Boundary terms in a cluster bound for the Emery model on the Cu₂O₃ ladder

Spin-½ holes move on an infinite one-dimensional lattice with sites A, B, C, D and E in each cell. A and B are copper, and the rest oxygen. Each cell's bonds, with the far end's cell offset in brackets, are of two types:
  α (Cu–O): A–C, B–D, C–A(1), D–B(1)
  β (Cu–O): A–E, B–E
Coordination numbers are 3 for A and B, and 2 for C, D and E.

  H = Σ_bonds [−t T_ij + V n_i n_j] + Σ_sites [U d_i + ε n_i],

with T_ij = Σ_σ (c†_iσ c_jσ + h.c.), n_i = n_i↑ + n_i↓ and d_i = n_i↑ n_i↓. Here t = 1 and V = 0.5; U = 8, ε = 0 on A and B; U = 3, ε = 1 on C, D and E. There are n = 2/5 holes per site, or 2 per cell, and e is the ground-state energy per site.

Take the cluster A0 C0 A1 B1 C1 E1, with sites numbered 1 to 6 in that order. Sites are named by position, so B1 is site B of cell 1. Which equalities between the means of equivalent operators raise its lower bound on e most, starting from equal weights?

Bounds are rounded outwards (lower ones down, upper ones up). Gaps and percentages come from the printed numbers.

Averaging a ground state over the lattice's symmetries keeps its energy and gives equivalent terms equal means. The equivalent sites are A ~ B and C ~ D. So if a cluster operator h has the same total coefficient, for each type of term, as one cell of H − μ Σ n_i, then 5e − 2μ = ⟨h⟩, which is at least the lowest level λ of h over all sectors of particle number and Sᶻ. Each bound has its own best μ, and a cluster's means refer to a mixture of the lowest states of h with the right density. The cluster has the bonds α 12 23 35, β 36 46. Equal weights give
  h = −(4/3)(T_12 + T_23 + T_35) − (T_36 + T_46) + (16/3)(d_1 + d_3 + d_4) + 3(d_2 + d_5 + d_6) + (2/3)(n_1 n_2 + n_2 n_3 + n_3 n_5) + 0.5(n_3 n_6 + n_4 n_6) + (n_2 + n_5 + n_6) − μ[(n_2 + n_5 + n_6) + (2/3)(n_1 + n_3 + n_4)],
and e ≥ −0.6228 at μ ≈ −0.46. The largest sector has 400 states. Some of the means that should agree are (uncertified)
  d_1 0.004, d_3 0.030, d_4 0.001;
  d_2 0.026, d_5 0.002;
  n_2 0.409, n_5 0.192;
  T_12 0.890, T_23 0.873, T_35 0.692;
  n_1 n_2 0.075, n_2 n_3 0.173, n_3 n_5 0.035;
  T_36 0.606, T_46 0.645;
  n_3 n_6 0.110, n_4 n_6 0.037;
  n_1 0.551, n_3 0.644, n_4 0.516.

Upper bounds come from trial states. Uncorrelated sites, filled at random so as to minimize just the on-site terms, have energy 0. A Hartree–Fock state in a doubled cell (local spins up to 0.33, hardly any net spin) gives e ≤ −0.4749. Matrix-product states of bond dimension 16, 40 and 100 give e ≤ −0.4898, −0.4947 and −0.4959. A gap is the distance from a lower bound to −0.4959, relative to the energy 0.4959 gained over the uncorrelated sites.

If operators F and G are equivalent in the lattice, a multiple of F − G may be added to h, and the best one forces ⟨F⟩ = ⟨G⟩. We write S_i for the spin at i, X_ij = Σ_σ (c†_iσ c_jσ + h.c.) n_i,−σ, Y_ij = Σ_σ (c†_iσ c_jσ + h.c.)(n_i,−σ − n_j,−σ)², S_ij = ½ c†_i σ c_j + h.c. (σ being the Pauli matrices) and R_kij = c†_k↑ c†_k↓ (c_i↓ c_j↑ + c_j↓ c_i↑) + h.c. For the five types of operator whose means disagree most, among simple ones on up to three orbitals, imposing just the most violated relation gives
  Y_23 − Y_35, with mean 0.256: e ≥ −0.6069;
  n_2 − n_5, with mean 0.217: e ≥ −0.6091;
  T_12 − T_35, with mean 0.198: e ≥ −0.6183;
  n_3 T_12 − n_1 T_23, with mean 0.161: e ≥ −0.6158;
  X_23 − X_53, with mean 0.159: e ≥ −0.6081.
Each step below makes such trials and keeps the best, reoptimizing all coefficients. An arrow is a translation, and ~ another symmetry.
step | F | G | their sites | ⟨F⟩, ⟨G⟩ before | both after | lower bound | its rise as a share of the starting gap
1 | Y_23 | Y_35 | C0 A1 ~ A1 C1 | 0.369, 0.113 | 0.226 | −0.6069 | 13%
2 | Y_36 | Y_46 | A1 E1 ~ B1 E1 | 0.235, 0.062 | 0.146 | −0.5938 | 10%
3 | T_56 | T_26 | C1 E1 ~ C0 E1 | 0.451, 0.314 | 0.358 | −0.5896 | 3.3%
4 | X_32 | X_12 | A1 C0 ~ A0 C0 | 0.124, 0.041 | 0.079 | −0.5851 | 3.5%
5 | n_2 | n_5 | C0 → C1 | 0.319, 0.234 | 0.286 | −0.5816 | 2.8%
6 | T_46 | T_36 | B1 E1 ~ A1 E1 | 0.700, 0.538 | 0.599 | −0.5776 | 3.2%
7 | T_12 | T_23 | A0 C0 ~ C0 A1 | 0.783, 0.715 | 0.746 | −0.5756 | 1.6%
8 | S_3·S_46 | S_4·S_36 | A1 B1 E1 ~ B1 A1 E1 | −0.085, −0.108 | −0.094 | −0.5746 | 0.8%
9 | X_41 | X_14 | B1 A0 ~ A0 B1 | 0.041, 0.011 | 0.024 | −0.5734 | 0.9%
10 | n_1 T_23 | n_3 T_12 | A0 C0 A1 ~ A1 A0 C0 | 0.343, 0.312 | 0.318 | −0.5728 | 0.5%
11 | X_36 | X_46 | A1 E1 ~ B1 E1 | 0.061, 0.049 | 0.055 | −0.5716 | 0.9%
12 | R_436 | R_346 | B1 A1 E1 ~ A1 B1 E1 | 0.045, 0.029 | 0.039 | −0.5704 | 0.9%

At step 2 the largest mismatch, 0.209 between T_45 and T_24, would have gained 0.0060, against 0.0131 for the one kept. Steps 1, 2, 3, 4, 8, 9, 10, 11 and 12 bring in operators that h did not contain. Rounded to three decimals, the final certificate, at μ = −0.131, adds to h
  0.434(Y_23 − Y_35) + 0.147(Y_36 − Y_46) + 0.357(T_56 − T_26) + 1.108(X_32 − X_12) + 0.645(n_2 − n_5) + 0.368(T_46 − T_36) + 0.431(T_12 − T_23) + 0.396(S_3·S_46 − S_4·S_36) + 0.409(X_41 − X_14) + 0.186(n_1 T_23 − n_3 T_12) + 1.5(X_36 − X_46) + 0.597(R_436 − R_346).
With 0, 1, 2, … holes the lowest levels are about 0.00, −2.11, −2.589, −2.590, −2.590, −2.08, −0.57, 4.15, 10.05, 17.23, 25.59, 34.59, 44.31. The proved minimum gives e ≥ [−2.5898 − 0.131 × 2]/5 ≥ −0.5704.

Optimizing the weights of H's terms imposes 12 relations and gives −0.5717. Whole families, with P_ij = c†_i↑ c†_i↓ c_j↓ c_j↑ + h.c., add to that:
family | more relations | lower bound | share of that gap closed
+ X_ij | 14 | −0.5681 | 4.7%
+ R_kij | 14 | −0.5700 | 2.2%
+ S_k·S_ij | 14 | −0.5701 | 2.1%
+ n_k T_ij | 14 | −0.5708 | 1.2%
+ n_k S_i·S_j | 14 | −0.5708 | 1.2%
+ n_i d_j | 14 | −0.5710 | 0.9%
+ S_i·S_j | 5 | −0.5710 | 0.9%
+ Y_ij | 5 | −0.5714 | 0.4%
+ d_k T_ij | 14 | −0.5716 | 0.1%
+ n_k n_i n_j | 3 | −0.5716 | 0.1%
+ P_ij | 5 | −0.5716 | 0.1%
+ n_i n_j | 2 | −0.5716 | 0.1%
+ the families on up to two orbitals together | 52 | −0.5672 | 5.9%
The first eight families' largest mismatches at the optimized weights are X_41 0.049 against X_14 0.007; R_524 0.036 against R_245 0.021; S_3·S_24 −0.102 against S_3·S_45 −0.119; n_2 T_45 0.052 against n_5 T_24 0.029; n_5 S_3·S_4 0.001 against n_2 S_3·S_4 −0.007; n_4 d_1 0.005 against n_1 d_4 0.002; S_2·S_4 −0.009 against S_4·S_5 −0.019; Y_45 0.085 against Y_24 0.071.
The families T_ij, d_i d_j and d_k S_i·S_j, with 21 relations in all, gain next to nothing alone and have no row. The last row took 2 s from a warm start, and the twelve chosen relations reach 94% of its gain over their starting point.

The gap 0.0713 of the best bound splits among the terms of H by the difference of their uncertified means:
term | coefficient per site | mean in the bound | in the best trial state | part of the gap
d_i on A and B | 3.2 | 0.00972 | 0.00546 | −0.0136
d_i on C and D | 1.2 | 0.01066 | 0.00871 | −0.0023
n_i on C and D | 0.4 | 0.29415 | 0.24375 | −0.0202
n_i on E | 0.2 | 0.25642 | 0.23130 | −0.0050
T_ij on α bonds | −0.8 | 0.73140 | 0.60915 | 0.0978
T_ij on β bonds | −0.4 | 0.62283 | 0.58289 | 0.0160
Three smaller terms, not listed, make up −0.0014.

Result: −0.5672 ≤ e ≤ −0.4959, a gap of 14%. The lower bound comes from adding the families on up to two orbitals together, by a separate certificate that is not shown. The best mean-field energy found, −0.4749, is too high by 0.0210 to 0.0923.